Five strictly correlated electrons in a row of four model atoms

On a continuous line, the density ρ is a sum of normalized peaks, with weights 1 for exp(−2|x|), 0.75 for exp(−2|x − 3|), 2.25 for exp(−|x − 5|) and 1 for exp(−1.5|x − 7|). Pairs at distance d repel with w = 1/d. V is the least mean repulsion of any plan, a joint distribution of the five positions with density ρ.

Bounds on the repulsion are rounded outwards (lower ones down, upper ones up), but the terms of a sum to the nearest. Gaps come from the printed numbers.

Let N(x) be the mean number to the left of x. For falling, convex w, Seidl's plan is optimal (Colombo, De Pascale and Di Marino): draw t uniformly from (0, 1), and put the electrons where N(x) = t, t + 1, t + 2, t + 3 and t + 4. It keeps the count in every interval as steady as whole numbers allow. Here the electrons' territories meet at x = 1.27, 3.77, 5.10 and 6.52.

To bound its energy, cut t into K equal slices. Since w is convex, a pair's mean repulsion in a slice is at least w at its mean distance (Jensen), and at most the chord of w there, drawn across all distances that the positions' ranges allow (w at the least, if they are unbounded). For K = 5, with the chords from unrounded positions:
t | ranges of the positions | mean positions | repulsion ≥ | ≤
0 to 0.2 | −∞ to −0.47, 1.27 to 2.42, 3.77 to 4.15, 5.10 to 5.30, 6.52 to 6.82 | −0.98, 1.95, 3.96, 5.19, 6.68 | 0.341 + 0.202 + 0.162 + 0.131 + 0.498 + 0.309 + 0.211 + 0.813 + 0.368 + 0.671 ≥ 3.70 | 4.17
0.2 to 0.4 | −0.47 to −0.12, 2.42 to 2.84, 4.15 to 4.47, 5.30 to 5.54, 6.82 to 7.06 | −0.276, 2.655, 4.314, 5.416, 6.944 | 0.341 + 0.218 + 0.176 + 0.139 + 0.603 + 0.362 + 0.233 + 0.907 + 0.380 + 0.654 ≥ 4.01 | 4.14
0.4 to 0.6 | −0.12 to 0.10, 2.84 to 3.09, 4.47 to 4.71, 5.54 to 5.84, 7.06 to 7.36 | −0.01, 2.97, 4.59, 5.69, 7.20 | 0.336 + 0.217 + 0.175 + 0.139 + 0.617 + 0.368 + 0.236 + 0.909 + 0.383 + 0.662 ≥ 4.04 | 4.17
0.6 to 0.8 | 0.10 to 0.42, 3.09 to 3.38, 4.71 to 4.92, 5.84 to 6.18, 7.36 to 7.87 | 0.245, 3.225, 4.820, 6.007, 7.582 | 0.3356 + 0.2186 + 0.1736 + 0.1363 + 0.6270 + 0.3595 + 0.2295 + 0.8425 + 0.3621 + 0.6349 ≥ 3.91 | 4.05
0.8 to 1 | 0.42 to 1.27, 3.38 to 3.77, 4.92 to 5.10, 6.18 to 6.52, 7.87 to ∞ | 0.76, 3.57, 5.01, 6.35, 8.64 | 0.356 + 0.235 + 0.179 + 0.127 + 0.694 + 0.360 + 0.197 + 0.746 + 0.275 + 0.437 ≥ 3.60 | 4.16

Averaging over the slices, with the last upper bound standing for V in gap/V:
K | V ≥ | V ≤ | gap/V | time
1 | 3.82 | no bound | – | 0.02 s
2 | 3.83 | 5.51 | 43% | 0.02 s
5 | 3.852 | 4.138 | 7.4% | 0.05 s
20 | 3.8688 | 3.8949 | 0.67% | 0.2 s
100 | 3.87055 | 3.87291 | 0.061% | 1 s
500 | 3.870749 | 3.871036 | 0.0074% | 4 s

The dual certificate is the Kantorovich potential u, whose slope at x is the leftward force from the other electrons when one is at x. With u(−∞) = 0, uncertified and from unrounded positions:
x | ρ | N(x) | the others | u′ | u
−2 | 0.019 | 0.010 | 1.4, 3.8, 5.1, 6.5 | 0.15 | 0.74
−1 | 0.14 | 0.071 | 1.8, 3.9, 5.2, 6.6 | 0.21 | 0.92
0 | 1.0 | 0.509 | 3.0, 4.6, 5.7, 7.2 | 0.21 | 1.13
1 | 0.17 | 0.960 | 3.7, 5.1, 6.5, 9.1 | 0.25 | 1.35
2 | 0.18 | 1.098 | −0.8, 4.0, 5.2, 6.7 | 0.28 | 1.58
3 | 0.91 | 1.527 | 0.0, 4.6, 5.7, 7.2 | 0.45 | 1.97
4 | 0.52 | 2.119 | −0.7, 2.1, 5.2, 6.7 | 0.49 | 2.47
5 | 1.2 | 2.893 | 0.7, 3.6, 6.3, 8.3 | 0.11 | 2.96
6 | 0.58 | 3.697 | 0.2, 3.2, 4.8, 7.6 | −0.46 | 2.51
7 | 0.90 | 4.348 | −0.2, 2.8, 4.4, 5.5 | −0.65 | 1.95
8 | 0.22 | 4.832 | 0.5, 3.4, 4.9, 6.2 | −0.50 | 1.34
9 | 0.058 | 4.954 | 1.0, 3.7, 5.1, 6.4 | −0.27 | 0.97
10 | 0.016 | 4.987 | 1.2, 3.7, 5.1, 6.5 | −0.16 | 0.77

Moving the peaks, with their shapes fixed (K = 200):
centres | V ≥ | V ≤
0, 1.5, 2.5, 3.5 | 6.1830 | 6.1845
0, 2.25, 3.75, 5.25 | 4.7468 | 4.7481
0, 4.5, 7.5, 10.5 | 2.87796 | 2.87866
0, 6, 10, 14 | 2.35377 | 2.35437